Anticommutation bounds for Ising bonds with mixed axes in a field on a 14-site fragment of the kagome lattice

With Pauli matrices X, Y, Z on 14 sites, H is the sum of
−3XᵢXⱼ on i–j = 1–2, 1–3, 2–3, 3–4, 3–5, 4–5, 5–6, 5–8, 6–8, 8–10, 8–11, 9–10, 9–12, 10–11, 10–12, 12–13, 12–14, 13–14
−ZᵢZⱼ on i–j = 4–7, 7–9
−Zᵢ on every site
Bound its lowest eigenvalue E₀.

Bounds, including those on the stars' eigenvalues, are rounded outwards (lower ones down, upper ones up). Percentages come from the printed bounds.

The 34 terms alone give E₀ ≥ −18×3 − 16×1 = −70. If strings P anticommute in pairs, (Σ cP)² = Σ c². Split H into such groups, and add up their minima:
  −3X₁X₂ − Z₁ ≥ −√10
  −3X₁X₃ − Z₃ ≥ −√10
  −3X₂X₃ − Z₂ ≥ −√10
  −3X₃X₄ − Z₄ ≥ −√10
  −3X₄X₅ − Z₄Z₇ ≥ −√10
  −3X₅X₆ − Z₆ ≥ −√10
  −3X₅X₈ − Z₅ ≥ −√10
  −3X₈X₁₀ − Z₁₀ ≥ −√10
  −3X₈X₁₁ − Z₈ ≥ −√10
  −3X₉X₁₀ − Z₉ ≥ −√10
  −3X₉X₁₂ − Z₇Z₉ ≥ −√10
  −3X₁₀X₁₁ − Z₁₁ ≥ −√10
  −3X₁₂X₁₃ − Z₁₃ ≥ −√10
  −3X₁₂X₁₄ − Z₁₂ ≥ −√10
  −3X₁₃X₁₄ − Z₁₄ ≥ −√10
  the 4 terms left, one by one, ≥ −10
So E₀ ≥ −15×√10 − 3×3 − 1 ≥ −57.435.

Halving some terms between two groups does better:
  −3X₁X₂ − Z₂ ≥ −√10
  −3X₁X₃ − Z₁ ≥ −√10
  −3X₂X₃ − Z₃ ≥ −√10
  −3X₃X₄ − Z₄ ≥ −√10
  −3X₃X₅ − Z₅ ≥ −√10
  −3X₄X₅ − Z₄Z₇ ≥ −√10
  −3X₅X₆ − 0.5Z₆ ≥ −√9.25
  −3X₅X₈ − 0.5Z₈ ≥ −√9.25
  −3X₆X₈ − 0.5Z₆ ≥ −√9.25
  −3X₈X₁₀ − 0.5Z₈ ≥ −√9.25
  −3X₈X₁₁ − Z₁₁ ≥ −√10
  −3X₉X₁₀ − Z₉ ≥ −√10
  −3X₉X₁₂ − Z₇Z₉ ≥ −√10
  −3X₁₀X₁₁ − Z₁₀ ≥ −√10
  −3X₁₀X₁₂ − Z₁₂ ≥ −√10
  −3X₁₂X₁₃ − 0.5Z₁₃ ≥ −√9.25
  −3X₁₂X₁₄ − Z₁₄ ≥ −√10
  −3X₁₃X₁₄ − 0.5Z₁₃ ≥ −√9.25
  −Z₇ ≥ −1
So E₀ ≥ −12×√10 − 6×√9.25 − 1 ≥ −57.196.

Or split H into stars, each with the field on a site and half of each of its bonds. Their lowest eigenvalues are at least −3.163 for {1,2,6,11,13,14}, −6.083 for {3,5,8,10,12}, −3.355 for {4,9} and −2 for {7}, so E₀ ≥ −58.103.

From above, take a stabilizer state with Z₇ = X₁X₂ = X₁X₃ = X₃X₄ = X₃X₅ = X₅X₆ = X₅X₈ = X₈X₁₀ = X₈X₁₁ = X₉X₁₀ = X₉X₁₂ = X₁₂X₁₃ = X₁₂X₁₄ = +1. Then X₂X₃ = X₁X₂·X₁X₃ = +1, X₄X₅ = X₃X₄·X₃X₅ = +1, X₆X₈ = X₅X₆·X₅X₈ = +1, X₁₀X₁₁ = X₈X₁₀·X₈X₁₁ = +1, X₁₀X₁₂ = X₉X₁₀·X₉X₁₂ = +1 and X₁₃X₁₄ = X₁₂X₁₃·X₁₂X₁₄ = +1. The other 15 terms average 0, as each anticommutes with one of these (Z₄Z₇ with X₃X₄, Z₇Z₉ with X₉X₁₀, Z₁ with X₁X₂, Z₂ with X₁X₂, Z₃ with X₁X₃, Z₄ with X₃X₄, Z₅ with X₃X₅, Z₆ with X₅X₆, …). So E₀ ≤ −18×3 − 1 = −55.

A Lanczos vector on 16,384 states certifies E₀ ≤ −56.36114. Relative to that upper bound, the groups are 1.5% off, the stars 3.1% and the stabilizer state 2.4%. A moment bound minimizes ⟨H⟩ requiring only ⟨O†O⟩ ≥ 0, for O in the span of 1 and:
  the 42 single Paulis (106 moments after symmetry): E₀ ≥ −57.444, 1.9% off
  the 34 terms, knowing only which anticommute (Lovász): E₀ ≥ −57.066, 1.3% off
  the terms, with their true products (215 moments): E₀ ≥ −56.714, 0.63% off
  + all strings on a site or bond (1546 moments, 3 s): E₀ ≥ −56.3619, 0.0013% off
  + products of touching terms (1904 moments, 4 s): E₀ ≥ −56.3618, 0.0012% off

Uncertified means of each type of term:
term | Lovász | last relaxation | a ground state
XX | 0.963 | 0.975 | 0.975
ZZ | 0.316 | 0.318 | 0.318
Z | 0.315 | 0.219 | 0.219